The order of the low levels of LiHeH₂⁵⁺ (triangle with a tail, R = 1.25 bohr)

Two electrons move in the continuum around fixed nuclei: H(1), H(2) and He form an equilateral triangle of side R, and Li is a distance R beyond He, on the line from the triangle's centre, where R = 1.25. In atomic units Ĥ = h₁ + h₂ + 1/r₁₂, with h = −∇²/2 − 1/r_H(1) − 1/r_H(2) − 2/r_He − 3/r_Li. Energies omit the nuclear repulsion, 1/1.25 + 2·2/1.25 + 6/1.25 + 2·3/2.4148 ≈ 11.285. The point group is C2v, with H(1) at (0, 0.63, −1.31), H(2) at (0, −0.63, −1.31), He at (0, 0, −0.23) and Li at (0, 0, 1.02). Levels are numbered 1¹A₁, 2¹A₁, … in each sector. How much of their order can be proved?

Bounds are rounded outwards (lower ones down, upper ones up). Gaps come from the printed numbers.

The states of h below −1.23 are counted by the eigenvalues above 1 of its Birman–Schwinger kernel. Expanding that in 2024 Sturmians, with a bound on the rest, shows that eigenvalue number 28 is at most 0.975, so there are only 27: 12×a₁ + 6×b₂ + 6×b₁ + 3×a₂. Gaussian orbitals |i⟩ approximate those, and 2×b₂ + 2×b₁ + 3×a₁ more allow for correlation. Bounds on their residuals prove h ≥ Σ eᵢ|i⟩⟨i| − 1.23(1 − P), where P projects on all 34. These are the main ones used below, with their radius about the centre of charge, their mean inverse distance from each kind of centre (which shows where they sit) and their e:

orbital | √⟨r²⟩ | ⟨1/r_H(1)⟩ | ⟨1/r_He⟩ | ⟨1/r_Li⟩ | e
1a₁ | 1.05 | 0.46 | 1.02 | 2.72 | −7.079
2a₁ | 0.917 | 0.81 | 2.00 | 1.12 | −5.566
3a₁ | 1.57 | 1.12 | 0.99 | 0.63 | −3.594
1b₂ | 1.42 | 0.68 | 0.87 | 0.73 | −3.501
1b₁ | 1.4 | 0.54 | 0.86 | 0.81 | −3.398
4a₁ | 1.9 | 0.44 | 0.65 | 0.80 | −2.766
2b₂ | 1.8 | 0.77 | 0.66 | 0.69 | −2.736
2b₁ | 1.9 | 0.58 | 0.65 | 0.66 | −2.500
5a₁ | 2.2 | 0.45 | 0.71 | 0.76 | −2.434

Without repulsion a configuration has its bare energy, the sum of its e. A state with an electron outside P is only known to lie above −7.079 − 1.23 = −8.309, a ceiling on every bound from these orbitals. Bazley's projection restores part of the repulsion: by Cauchy–Schwarz, 1/r₁₂ is at least the operator that is (Q r₁₂ Q)⁻¹ on a set Q of configurations and 0 elsewhere, so that replacement lowers every level. Here Q holds all 1156 products, and the true Ĥ in the same space gives upper bounds (35 s). Each gap is relative to the level's distance below the one-electron ion at −7.075.

level | leading configuration (uncertified) | its bare energy | lower | upper | gap
1¹A₁ | (1a₁)² 88% | −7.079 − 7.079 = −14.158 | −12.794 | −12.697 | 1.7%
1³A₁ | 1a₁ 2a₁ 99% | −7.079 − 5.566 = −12.645 | −11.931 | −11.911 | 0.41%
2¹A₁ | 1a₁ 2a₁ 84% | −7.079 − 5.566 = −12.645 | −11.568 | −11.440 | 2.9%
2³A₁ | 1a₁ 3a₁ 98% | −7.079 − 3.594 = −10.673 | −10.131 | −10.110 | 0.69%
3¹A₁ | 1a₁ 3a₁ 92% | −7.079 − 3.594 = −10.673 | −10.062 | −9.989 | 2.5%
4¹A₁ | (2a₁)² 94% | −5.566 − 5.566 = −11.132 | −10.045 | −9.953 | 3.2%
1³B₂ | 1a₁ 1b₂ 95% | −7.079 − 3.501 = −10.580 | −9.946 | −9.929 | 0.60%
1¹B₂ | 1a₁ 1b₂ 91% | −7.079 − 3.501 = −10.580 | −9.903 | −9.876 | 0.96%
1³B₁ | 1a₁ 1b₁ 96% | −7.079 − 3.398 = −10.477 | −9.793 | −9.774 | 0.70%
1¹B₁ | 1a₁ 1b₁ 92% | −7.079 − 3.398 = −10.477 | −9.731 | −9.698 | 1.3%
3³A₁ | 1a₁ 4a₁ 96% | −7.079 − 2.766 = −9.845 | −9.260 | −9.243 | 0.78%
2³B₂ | 1a₁ 2b₂ 93% | −7.079 − 2.736 = −9.815 | −9.224 | −9.192 | 1.5%
5¹A₁ | 1a₁ 4a₁ 88% | −7.079 − 2.766 = −9.845 | −9.208 | −9.164 | 2.1%
2¹B₂ | 1a₁ 2b₂ 87% | −7.079 − 2.736 = −9.815 | −9.175 | −9.118 | 2.8%
2³B₁ | 1a₁ 2b₁ 93% | −7.079 − 2.500 = −9.579 | −9.016 | −8.992 | 1.3%
2¹B₁ | 1a₁ 2b₁ 87% | −7.079 − 2.500 = −9.579 | −8.981 | −8.941 | 2.1%
4³A₁ | 1a₁ 5a₁ 92% | −7.079 − 2.434 = −9.513 | −8.923 | −8.900 | 1.3%

The same calculation puts every other level at −8.878 or above, so exactly 9·1 + 8·3 = 33 states lie lower, counting each level's spin and spatial degeneracy. The proved order is 1¹A₁ < 1³A₁ < 2¹A₁ < 2³A₁ < {3¹A₁, 4¹A₁} < 1³B₂ < 1¹B₂ < 1³B₁ < 1¹B₁ < 3³A₁ < {2³B₂, 5¹A₁, 2¹B₂} < 2³B₁ < 2¹B₁ < 4³A₁, with chains of overlapping enclosures in braces. Within braces, 2³B₂ lies below 2¹B₂. Repulsion puts 2³A₁ below 4¹A₁, although 1a₁ 3a₁ starts 0.459 above (2a₁)².

Separate Temple–Lehmann bounds with correlated Gaussians narrow 1¹A₁ to [−12.7051462, −12.7050689], 1³A₁ to [−11.9125404, −11.9124899], 2¹A₁ to [−11.4543, −11.4532], 3¹A₁ to [−10.0037, −9.9988], 4¹A₁ to [−9.9699, −9.9657] and 1³B₂ to [−9.93285, −9.93090]. That sharpens the order to 1¹A₁ < 1³A₁ < 2¹A₁ < 2³A₁ < 3¹A₁ < 4¹A₁ < 1³B₂ < 1¹B₂ < 1³B₁ < 1¹B₁ < 3³A₁ < {2³B₂, 5¹A₁, 2¹B₂} < 2³B₁ < 2¹B₁ < 4³A₁. Within braces, 2³B₂ lies below 2¹B₂.

Where one configuration makes up at least half of both a triplet and a singlet of the same symmetry, the best of these enclosures test Hund's rule. The means are those of the pure configuration in each spin:

configuration | levels | ⟨r₁₂⟩ | ⟨1/r₁₂⟩ | singlet − triplet | lower level
1a₁ 2a₁ | 1³A₁, 2¹A₁ | 1.52, 1.21 | 0.746, 1.21 | [0.4581899, 0.4593404] | triplet
1a₁ 3a₁ | 2³A₁, 3¹A₁ | 2.13, 2.08 | 0.572, 0.689 | [0.1063, 0.1322] | triplet
1a₁ 1b₂ | 1³B₂, 1¹B₂ | 1.70, 1.60 | 0.693, 0.801 | [0.02790, 0.05685] | triplet
1a₁ 1b₁ | 1³B₁, 1¹B₁ | 1.59, 1.47 | 0.741, 0.873 | [0.043, 0.095] | triplet
1a₁ 4a₁ | 3³A₁, 5¹A₁ | 1.84, 1.82 | 0.628, 0.738 | [0.035, 0.096] | triplet
1a₁ 2b₂ | 2³B₂, 2¹B₂ | 1.98, 1.93 | 0.627, 0.711 | [0.017, 0.106] | triplet
1a₁ 2b₁ | 2³B₁, 2¹B₁ | 2.02, 1.99 | 0.608, 0.674 | [0.011, 0.075] | triplet